Spectral gap of a quantum graph with eight vertices and 15 wires

The wires are AB, AF, AH, BC, BG, CE, CH, DF, DG, EF, FH of length 1; AD, CF, DE, GH of length 3. The Hamiltonian is −d²/dx², with ψ continuous and outgoing slopes that add up to zero at each vertex, so λ₁ = 0. Bound the gap λ₂. How far does it rise when two vertices are merged?

Bounds are rounded outwards (lower ones down, upper ones up). Percentages and ratios come from the printed bounds.

No single cut disconnects the graph, so rearrangement compares it with a ring of the same length 23: λ₂ ≥ 4π²/529 ≥ 0.0746.

From above, take ψ linear on each wire, with A = 1, B = 2, C = −9, D = 9, E = −9, F = −4, G = 12, H = −3.

wire | ℓ | ∫ψ′² | ∫ψ | ∫ψ²
AB | 1 | 1 | 3/2 | 7/3
AD | 3 | 64/3 | 15 | 91
AF | 1 | 25 | −3/2 | 13/3
AH | 1 | 16 | −1 | 7/3
BC | 1 | 121 | −7/2 | 67/3
BG | 1 | 100 | 7 | 172/3
CE | 1 | 0 | −9 | 81
CF | 3 | 25/3 | −39/2 | 133
CH | 1 | 36 | −6 | 39
DE | 3 | 108 | 0 | 81
DF | 1 | 169 | 5/2 | 61/3
DG | 1 | 9 | 21/2 | 111
EF | 1 | 25 | −13/2 | 133/3
FH | 1 | 1 | −7/2 | 37/3
GH | 3 | 75 | 27/2 | 117
all | 23 | 2147/3 | −1/2 | 2456/3

With its mean removed, λ₂ ≤ (2147/3)/(2456/3 − (−1/2)²/23) = 197524/225949 ≤ 0.8742.

On all such functions, ∫ψ′² − 0.87∫ψ² has the diagonal (1.593, 2.13, 1.593, 0.3467, 0.8833, 2.303, 0.8833, 1.593) and the off-diagonals −1.145 for ℓ = 1 and −0.7683 for ℓ = 3. Of its pivots 1.59, 1.31, 0.590, −0.653, 3.12, 7.05, 0.063, 0.304, one is negative, so these functions' gap exceeds 0.87. The rest of a general ψ vanishes at the vertices, adds its energy without a cross term, and costs at least π²/9. By Cauchy–Schwarz, 1/λ₂ ≤ 1/0.87 + 9/π², so λ₂ ≥ 0.4851. Dividing the wires into equal elements, the same two arguments give:

length | nodes | lower | upper | width/upper | time
1 | 16 | 0.597 | 0.637 | 6.3% | 2 ms
1/2 | 39 | 0.6036 | 0.6131 | 1.5% | 3 ms
1/4 | 85 | 0.6049 | 0.6073 | 0.40% | 7 ms
1/8 | 177 | 0.60523 | 0.60582 | 0.097% | 30 ms

On a wire of length ℓ, a solution of energy k² is fixed by its end values, which allows an exact count. The number of levels below k² is Σ⌊kℓ/π⌋ plus the number of negative Gaussian pivots of the vertex matrix with diagonal Σ cot kℓ and off-diagonals −1/sin kℓ.

Here every kℓ is below π, so only the pivots count.

k | pivots, A to H | count
0.77803 | 2.09, 2.07, 1.11, −1.61, 2.30, 6.94, 0.130, 0.00085 | 1
0.77804 | 2.09, 2.07, 1.11, −1.61, 2.29, 6.94, 0.130, −0.00042 | 2

The count alone gives 0.605330 ≤ λ₂ ≤ 0.605347, and its lower bound is 8.1 times the first one.

Merging is one constraint, so the new gap lies between λ₂ and λ₃. The same count gives λ₃ ≤ 0.6243, and is repeated for seven of the 28 pairs, starting where the trial ψ differs most.

merged | trial ψ at its vertices | new λ₂ ≥ | new λ₂ ≤ | change of midpoint
C with G | −9, 12 | 0.61263 | 0.61264 | +1.2%
F with G | −4, 12 | 0.61814 | 0.61815 | +2.1%
A with G | 1, 12 | 0.61435 | 0.61437 | +1.5%
A with E | 1, −9 | 0.62285 | 0.62287 | +2.9%
B with F | 2, −4 | 0.62341 | 0.62342 | +3.0%
B with H | 2, −3 | 0.60534 | 0.60535 | unresolved
D with G | 9, 12 | 0.62080 | 0.62081 | +2.6%

Among these, the largest rise is 3.0%, for B with F.